The low levels of He₂H⁴⁺ as a bent triatomic

Nuclei 1–3, of charges 2, 2, 1, are fixed in the xy plane with R₁₂ = 4, R₂₃ = 4 and an angle of 75° at 2, which the x axis bisects. An electron in ℝ³, at distances r₁, r₂, r₃ from them, has H = −½Δ − 2/r₁ − 2/r₂ − 1/r₃ in atomic units. Which levels lie below −1.17045, and in what order?

Bounds are rounded outwards (lower ones down, upper ones up). Gaps come from the printed bounds.

The point group is Cs, and no two sites are equivalent. Its 2 symmetry sectors are named here by a function that belongs to each, about the centroid, (s) being the invariant one. The second level of (s) is called 2(s). One s orbital on each of the 3 sites spans 3×(s), and the 9 p orbitals span 6×(s) and 3×(z).

The table gives the distances Rᵢⱼ and, from their unrounded values, the potential of the other charges Zⱼ and ⟨H⟩ (rounded up) in each nucleus's own 1s orbital.
site | to 1 | to 2 | to 3 | Σ Zⱼ/Rᵢⱼ | 1s energy
1 | 0 | 4 | 4.87 | 0.705 | −2.70
2 | 4 | 0 | 4 | 0.750 | −2.74
3 | 4.87 | 4 | 0 | 0.911 | −1.40

By Birman–Schwinger, the levels below −(1.53)²/2 are as many as the eigenvalues above 1.53 of Σ ZᵢPᵢₙ/n, where Zᵢ is site i's charge and Pᵢₙ projects on its shell n of Sturmians (hydrogen orbitals with exponent 1.53) in the inner product of −½Δ + 1.17045. Past shell N, replacing 1/n by 0 can only lower that count, and by 1/(N+1) only raise it. The larger count is finite once 5/(N+1) < 1.53, from N = 3 on. Interval arithmetic gives these numbers of levels in each sector, and of states in all:
N | (s) | (z) | states | time
2 | ≥2 | ≥0 | ≥2 | 9 ms
3 | 3–10 | 0–2 | 3–12 | 20 ms
4 | 3–9 | 0–2 | 3–11 | 20 ms
6 | 4–6 | 1 | 5–7 | 50 ms
8 | 5 | 1 | 6 | 0.2 s
So exactly 6 states, not counting spin, lie below −1.17045.

Moving the exponent from 1.53 until a count changes encloses each level E.
level | N=4 (0.2 s) | N=8 (0.7 s) | N=12 (6.2 s) | functions | last gap/(−E)
1(s) | [−3.39, −2.15] | [−2.88, −2.59] | [−2.80, −2.69] | 1092 | 4%
2(s) | [−3.39, −2.06] | [−2.85, −2.52] | [−2.76, −2.63] | 1092 | 5%
3(s) | [−1.7, −1.3] | [−1.548, −1.489] | [−1.530, −1.509] | 1092 | 1%
4(s) | [−1.59, −1.06] | [−1.410, −1.346] | [−1.391, −1.369] | 1092 | 2%
5(s) | [−1.38, −0.88] | [−1.222, −1.181] | [−1.211, −1.199] | 1092 | 1%
1(z) | [−1.37, −1.09] | [−1.277, −1.259] | [−1.2723, −1.2686] | 858 | 0.3%
Of 5 pairs of levels in different sectors, these columns order 2, 5 and 5. N = 12 proves (1(s), 2(s), overlapping) < 3(s) < 4(s) < 1(z) < 5(s).

The counts are also what Lehmann's method needs. If (H−λ)(H+1.17045) is negative on the span of m independent trial functions of a sector, the top m of its counted levels lie above λ. With Ritz's upper bounds, even-tempered s, p, d and f Gaussians of that symmetry give
1(s) in [−2.755042, −2.754985], 2(s) in [−2.707458, −2.707405], 3(s) in [−1.52140, −1.52082], 4(s) in [−1.38257, −1.38183] and 5(s) in [−1.2157, −1.2064] (321 functions, 7.6 s).
Taking the better of each pair of bounds, 1(s) < 2(s) < 3(s) < 4(s) < 1(z) < 5(s).

The first excitation, to 2(s), costs between 0.0475 and 0.0477.

With all lengths times 0.5, N = 12 gives 1(s) in [−3.679, −3.653], 2(s) in [−3.248, −3.206], 3(s) in [−2.2158, −2.2071], 4(s) in [−1.576, −1.559], 1(z) in [−1.8345, −1.8334] and 5(s) in [−1.5509, −1.5472]. So on the way 4(s) crosses 1(z).